Anticommuting sets for an Ising–XXZ model on the complete bipartite graph of 3 + 4 sites

Each site has a spin ½ with Pauli matrices X, Y, Z, and a string is a product of these. Enclose the lowest eigenvalue E₀ of
  (a) H = 3Z₁Z₄ + 3Z₁Z₅ + 3Z₁Z₆ + 3Z₁Z₇ + 3Z₂Z₄ + 3Z₂Z₅ + 3Z₂Z₆ + 3Z₂Z₇ + 3Z₃Z₄ + 3Z₃Z₅ + 3Z₃Z₆ + 3Z₃Z₇ + X₃X₄ + Y₃Y₄ + X₁X₆ + Y₁Y₆
  (b) H = −Z₁Z₄ − Z₁Z₅ − Z₁Z₆ − Z₁Z₇ − Z₂Z₄ − Z₂Z₅ − Z₂Z₆ − Z₂Z₇ − Z₃Z₄ − Z₃Z₅ − Z₃Z₆ − Z₃Z₇ + X₂X₆ + Y₂Y₆ + X₁X₄ + Y₁Y₄

Bounds are rounded outwards (lower ones down, upper ones up). Percentages come from the rounded numbers as printed.

(a) Giving each term its own lowest eigenvalue, E₀ ≥ −40. These terms anticommute:
  Z₁Z₄ with X₃X₄, Y₃Y₄, X₁X₆, Y₁Y₆
  Z₁Z₅ with X₁X₆, Y₁Y₆
  Z₁Z₇ with X₁X₆, Y₁Y₆
  Z₂Z₄ with X₃X₄, Y₃Y₄
  Z₂Z₆ with X₁X₆, Y₁Y₆
  Z₃Z₅ with X₃X₄, Y₃Y₄
  Z₃Z₆ with X₃X₄, Y₃Y₄, X₁X₆, Y₁Y₆
  Z₃Z₇ with X₃X₄, Y₃Y₄
A sum Σ aP of mutually anticommuting strings squares to Σ a², so it is at least −√(Σ a²). Splitting the terms into such groups,
  X₃X₄ + 3Z₁Z₄ ≥ −√(1 + 9) = −√10
  Y₃Y₄ + 3Z₃Z₇ ≥ −√(1 + 9) = −√10
  X₁X₆ + 3Z₂Z₆ ≥ −√(1 + 9) = −√10
  Y₁Y₆ + 3Z₁Z₇ ≥ −√(1 + 9) = −√10
  3Z₂Z₄ + 3Z₃Z₄ + 3Z₁Z₅ + 3Z₂Z₅ + 3Z₃Z₅ + 3Z₁Z₆ + 3Z₃Z₆ + 3Z₂Z₇ ≥ −24 (term by term)
and E₀ ≥ −24 − 4√10 ≥ −36.6492.

Putting a = ⟨P⟩ gives Σ⟨P⟩² ≤ 1 on any such set. These inequalities can be added with weights, even where the sets overlap. The weighted sets
  1 × {Z₁Z₄, X₃X₄}
  1 × {Z₂Z₄, X₃X₄}
  1 × {Z₃Z₄}
  1 × {Z₂Z₅}
  1 × {Z₃Z₅, Y₃Y₄}
  1 × {Z₁Z₅, X₁X₆}
  1 × {Z₁Z₆}
  1 × {Z₂Z₆, X₁X₆}
  1 × {Z₃Z₆, Y₁Y₆}
  1 × {Z₁Z₇, Y₁Y₆}
  1 × {Z₂Z₇}
  1 × {Z₃Z₇, Y₃Y₄}
add up to ⟨Z₁Z₄⟩² + ⟨Z₁Z₅⟩² + ⟨Z₁Z₆⟩² + ⟨Z₁Z₇⟩² + ⟨Z₂Z₄⟩² + ⟨Z₂Z₅⟩² + ⟨Z₂Z₆⟩² + ⟨Z₂Z₇⟩² + ⟨Z₃Z₄⟩² + ⟨Z₃Z₅⟩² + ⟨Z₃Z₆⟩² + ⟨Z₃Z₇⟩² + 2⟨X₃X₄⟩² + 2⟨Y₃Y₄⟩² + 2⟨X₁X₆⟩² + 2⟨Y₁Y₆⟩² ≤ 12. By Cauchy–Schwarz, with each squared coupling divided by its coefficient in that sum,
  ⟨H⟩² ≤ 12·(9 + 9 + 9 + 9 + 9 + 9 + 9 + 9 + 9 + 9 + 9 + 9 + 1/2 + 1/2 + 1/2 + 1/2) = 1320,
so E₀ ≥ −2√330 ≥ −36.3319.

For an upper bound, take the uniform mixture with Z₁Z₄ = Z₂Z₄ = Z₁Z₅ = Z₃Z₅ = Z₂Z₆ = Z₂Z₇ = −1. Only products of the fixed strings have nonzero means, so ⟨Z₁Z₆⟩ = ⟨Z₁Z₇⟩ = ⟨Z₂Z₅⟩ = ⟨Z₃Z₄⟩ = ⟨Z₃Z₆⟩ = ⟨Z₃Z₇⟩ = −1, ⟨X₃X₄⟩ = ⟨Y₃Y₄⟩ = ⟨X₁X₆⟩ = ⟨Y₁Y₆⟩ = 0. This gives ⟨H⟩ = 3·(−1) + 3·(−1) + 3·(−1) + 3·(−1) + 3·(−1) + 3·(−1) + 3·(−1) + 3·(−1) + 3·(−1) + 3·(−1) + 3·(−1) + 3·(−1) = −36.

Hence −36.3319 ≤ E₀ ≤ −36, a gap of 0.92% of the trial energy's depth below the spectrum's mean (at 0). Numerically (uncertified) E₀ ≈ −36.2663, so the upper bound has 80% of the slack.

(b) Term by term, E₀ ≥ −16. These terms anticommute:
  Z₁Z₅ with X₁X₄, Y₁Y₄
  Z₁Z₆ with X₂X₆, Y₂Y₆, X₁X₄, Y₁Y₄
  Z₁Z₇ with X₁X₄, Y₁Y₄
  Z₂Z₄ with X₂X₆, Y₂Y₆, X₁X₄, Y₁Y₄
  Z₂Z₅ with X₂X₆, Y₂Y₆
  Z₂Z₇ with X₂X₆, Y₂Y₆
  Z₃Z₄ with X₁X₄, Y₁Y₄
  Z₃Z₆ with X₂X₆, Y₂Y₆
Grouping the terms,
  X₁X₄ − Z₂Z₄ ≥ −√(1 + 1) = −√2
  Y₁Y₄ − Z₁Z₆ ≥ −√(1 + 1) = −√2
  X₂X₆ − Z₂Z₇ ≥ −√(1 + 1) = −√2
  −Z₃Z₆ + Y₂Y₆ ≥ −√(1 + 1) = −√2
  −Z₁Z₄ − Z₃Z₄ − Z₁Z₅ − Z₂Z₅ − Z₃Z₅ − Z₂Z₆ − Z₁Z₇ − Z₃Z₇ ≥ −8 (term by term)
and E₀ ≥ −8 − 4√2 ≥ −13.6569.

The weighted sets
  1 × {Z₁Z₄}
  1 × {Z₂Z₄, X₁X₄}
  1 × {Z₃Z₄, X₁X₄}
  1 × {Z₁Z₅, Y₁Y₄}
  1 × {Z₃Z₅}
  1 × {Z₂Z₅, X₂X₆}
  1 × {Z₁Z₆, X₂X₆}
  1 × {Z₂Z₆}
  1 × {Z₃Z₆, Y₂Y₆}
  1 × {Z₁Z₇, Y₁Y₄}
  1 × {Z₂Z₇, Y₂Y₆}
  1 × {Z₃Z₇}
add up to ⟨Z₁Z₄⟩² + ⟨Z₁Z₅⟩² + ⟨Z₁Z₆⟩² + ⟨Z₁Z₇⟩² + ⟨Z₂Z₄⟩² + ⟨Z₂Z₅⟩² + ⟨Z₂Z₆⟩² + ⟨Z₂Z₇⟩² + ⟨Z₃Z₄⟩² + ⟨Z₃Z₅⟩² + ⟨Z₃Z₆⟩² + ⟨Z₃Z₇⟩² + 2⟨X₂X₆⟩² + 2⟨Y₂Y₆⟩² + 2⟨X₁X₄⟩² + 2⟨Y₁Y₄⟩² ≤ 12. By Cauchy–Schwarz,
  ⟨H⟩² ≤ 12·(1 + 1 + 1 + 1 + 1 + 1 + 1 + 1 + 1 + 1 + 1 + 1 + 1/2 + 1/2 + 1/2 + 1/2) = 168,
so E₀ ≥ −2√42 ≥ −12.9615.

For an upper bound, take the uniform mixture with Z₁Z₄ = Z₂Z₄ = Z₁Z₅ = Z₂Z₆ = Z₃Z₆ = Z₁Z₇ = 1. Then ⟨Z₁Z₆⟩ = ⟨Z₂Z₅⟩ = ⟨Z₂Z₇⟩ = ⟨Z₃Z₄⟩ = ⟨Z₃Z₅⟩ = ⟨Z₃Z₇⟩ = 1, ⟨X₂X₆⟩ = ⟨Y₂Y₆⟩ = ⟨X₁X₄⟩ = ⟨Y₁Y₄⟩ = 0. This gives ⟨H⟩ = −1 − 1 − 1 − 1 − 1 − 1 − 1 − 1 − 1 − 1 − 1 − 1 = −12.

Hence −12.9615 ≤ E₀ ≤ −12, a gap of 8.0% of the trial energy's depth below the spectrum's mean (at 0). Numerically E₀ ≈ −12.0000, so the lower bound has all of the slack.